An entropy bound for a polygonal well

(a) A particle in the plane has H = −∇² + N (ħ²/2m = 1), where N = max[|y − 3x|, |−2x − 3y|, |−3y|]. Enclose its lowest energy E₀.
(b) As in (a), with N = max[|y − 4x|, |−2x − 3y|, |−3y|].
(c) As in (a), with N = max[|y − 6x|, |−2x − 3y|, |−3y|].

Bounds are rounded outwards (lower ones down, upper ones up). Percentage gaps come from the rounded numbers as printed.

(a) Cut the polygon N ≤ 1 into triangles from the origin, which come in opposite pairs. Half of the polygon's sides are
  y − 3x = 1 from (−2/9, 1/3) to (−4/11, −1/11): area 7/99, |∇N|² = 10
  −2x − 3y = 1 from (−4/11, −1/11) to (0, −1/3): area 2/33, |∇N|² = 13
  −3y = 1 from (0, −1/3) to (2/9, −1/3): area 1/27, |∇N|² = 9
So its area is A = 2(7/99 + 2/33 + 1/27) = 100/297, and |∇N|² has the mean μ = 2(70/99 + 26/33 + 1/3)/(100/297) = 543/50.

The logarithmic Sobolev inequality and Gibbs's principle give βE₀ ≥ 2 + ln(πβ/Z) for every β > 0, where Z = ∫exp(−βN) = 2A/β². The best β makes the right side 3. The logarithmic Sobolev bound is E₀ ≥ 3(π/(2eA))^(1/3) = 3(297π/(200e))^(1/3) > 3.591.

The state exp(−aN²/2) has the energy μa + √(π/(4a)). The best width of the trial state gives E₀ ≤ 3(πμ/16)^(1/3) = 3(543π/800)^(1/3) < 3.862.

So 3.591 ≤ E₀ ≤ 3.862, a gap of 7.0% of the upper bound. A grid gives about 3.68 (uncertified).

(b) Half of the polygon's sides are
  y − 4x = 1 from (−1/6, 1/3) to (−2/7, −1/7): area 5/84, |∇N|² = 17
  −2x − 3y = 1 from (−2/7, −1/7) to (0, −1/3): area 1/21, |∇N|² = 13
  −3y = 1 from (0, −1/3) to (1/6, −1/3): area 1/36, |∇N|² = 9
So its area is A = 2(5/84 + 1/21 + 1/36) = 17/63, and |∇N|² has the mean μ = 2(85/84 + 13/21 + 1/4)/(17/63) = 237/17.

The logarithmic Sobolev bound is E₀ ≥ 3(π/(2eA))^(1/3) = 3(63π/(34e))^(1/3) > 3.86.

The best width of the trial state gives E₀ ≤ 3(πμ/16)^(1/3) = 3(237π/272)^(1/3) < 4.20.

So 3.86 ≤ E₀ ≤ 4.20, a gap of 8.1% of the upper bound. A grid gives about 3.98 (uncertified).

(c) Half of the polygon's sides are
  y − 6x = 1 from (−1/9, 1/3) to (−1/5, −1/5): area 2/45, |∇N|² = 37
  −2x − 3y = 1 from (−1/5, −1/5) to (0, −1/3): area 1/30, |∇N|² = 13
  −3y = 1 from (0, −1/3) to (1/9, −1/3): area 1/54, |∇N|² = 9
So its area is A = 2(2/45 + 1/30 + 1/54) = 26/135, and |∇N|² has the mean μ = 2(74/45 + 13/30 + 1/6)/(26/135) = 303/13.

The logarithmic Sobolev bound is E₀ ≥ 3(π/(2eA))^(1/3) = 3(135π/(52e))^(1/3) > 4.32.

The best width of the trial state gives E₀ ≤ 3(πμ/16)^(1/3) = 3(303π/208)^(1/3) < 4.99.

So 4.32 ≤ E₀ ≤ 4.99, a gap of 13% of the upper bound. A grid gives about 4.57 (uncertified).